Delsarte–Yudin bounds for 35 pure states on ℂP² with the image-screened repulsion 1/r − 1/√(r² + 0.36)

N = 35 pure states of a system with 3 levels act as classical particles. Unit vectors x and y have the distance r = √(1 − |⟨x,y⟩|²). The energy E sums 1/r − 1/√(r² + 0.36) over all 595 pairs, and E₀ is its minimum.

Bounds are rounded outwards (lower ones down, upper ones up). Gaps come from the printed bounds.

Write 1/r − 1/√(r² + 0.36) as f(t), with t = |⟨x,y⟩|². The zonal polynomials of ℂP² are P₁ = (3t − 1)/2, P₂ = (10t² − 8t + 1)/3, P₃ = (35t³ − 45t² + 15t − 1)/4, P₄ = (126t⁴ − 224t³ + 126t² − 24t + 1)/5, … By the addition theorem, each structure factor S_k = 1 + (2/35) Σ_pairs P_k(t) is a sum of squares. For h = Σ c_k P_k,
E = 612.5 c₀ − 17.5 h(1) + Σ_pairs (f − h) + 17.5 Σ_(k≥1) c_k S_k,
so E₀ ≥ 612.5 c₀ − 17.5 h(1) if h ≤ f and c₁, c₂, … ≥ 0.

Where should h touch f? The uniform moments are ⟨t^j⟩ = 1/3, 1/6, 1/10, 1/15, … If S₁ to S_m vanished, a particle's 34 partners would have Σ t^j = 35⟨t^j⟩ − 1 = 32/3, 29/6, 5/2, 4/3, … up to j = m. Rule m, the Gauss or Radau quadrature for these sums, puts w partners at each root t of a polynomial. As f's derivatives are nonnegative, its Hermite interpolant there is an h ≤ f. Each has c_k ≥ 0, and proves E₀ ≥ 17.5 Σ w f. The last column is the rule's own 1 + Σ w P_(m+1)(t), which no real configuration can make negative. All entries are calculated from the unrounded t and w.
m | polynomial | t (w) | f(t) | lower bound | S_(m+1)
1 | 51t − 16 | 0.314 (34) | 0.2295 | 136.5 | −5.0
2 | t(64t − 29) | 0 (10.46), 0.453 (23.54) | 0.1425, 0.3022 | 150.56 | −2.7
3 | 260t² − 172t + 17 | 0.121 (18.38), 0.541 (15.62) | 0.1682, 0.3707 | 155.418 | 0.11
At m = 4 the rule needs w = −1.2 at t = 0. Rule 3 has S₅ = 3.4, S₆ = 0.20, S₇ = 0.064, S₈ = 1.6, S₉ = 0.97, and nothing negative up to k = 16, so by duality those degrees add nothing.

For an explicit h of degree 3, round the nodes to 0.1, 0.1, 0.55, 0.55 (doubled where h is tangent). Calculated unrounded and shown to 6 decimals, f's divided differences are
order 0: 0.163222, 0.163222, 0.379601, 0.379601
order 1: 0.232087, 0.480843, 0.970476
order 2: 0.55279, 1.088074
order 3: 1.189518
h = 0.163222 + 0.232087(t − 0.1) + 0.55279(t − 0.1)² + 1.189518(t − 0.1)²(t − 0.55)
= 0.138999 + 0.264271t − 0.339348t² + 1.189518t³
= 0.289483 + 0.471002 P₁ + 0.35701 P₂ + 0.135945 P₃.
Here f − h = (t − 0.1)²(t − 0.55)² f⁽⁴⁾(ξ)/24 ≥ 0, h(1) = 1.25344 and E₀ ≥ 155.37.

The best of 1000 numerical descents has, numerically, 12 kinds of site, with t from 0.032 to 0.612. Its verified energy gives 155.418 ≤ E₀ ≤ 155.799. Random positions average 191.56, so the correlation energy (the amount that the upper bound saves) is 35.76. Relative to the correlation energy, the gap is 54% at degree 1, 15% at 2 and 1.1% at 3.

Of the remaining gap of 0.381, Σ (f − h) supplies 82.9% (all shares are uncertified, and from unrounded values). Here the trial's pairs are assigned to the relaxed optimum's nearest shell in t:
r | partners, relaxed | partners, trial | share of gap
0.678 | 15.6 | 15.77 | 59.2%
0.938 | 18.4 | 18.23 | 23.7%
The S_k supply 17.1%. Forbidding P_k at degree 3 adds the last column to the relative gap. A 0 means zero within the solvers' tolerance.
k | c_k | relaxed S_k | trial S_k | share of gap | loss
1 | 0.469 | 0 | 0.00029 | 0.6% | 173%
2 | 0.351 | 0 | 0.0040 | 6.4% | 53%
3 | 0.137 | 0 | 0.016 | 10.1% | 14%

No slack term can exceed the gap, so a ground state has every r ≥ 0.37 (by interval bounds on the last f − h; the trial's least is 0.623) and S₁ ≤ 0.381/(17.5c₁) ≤ 0.047.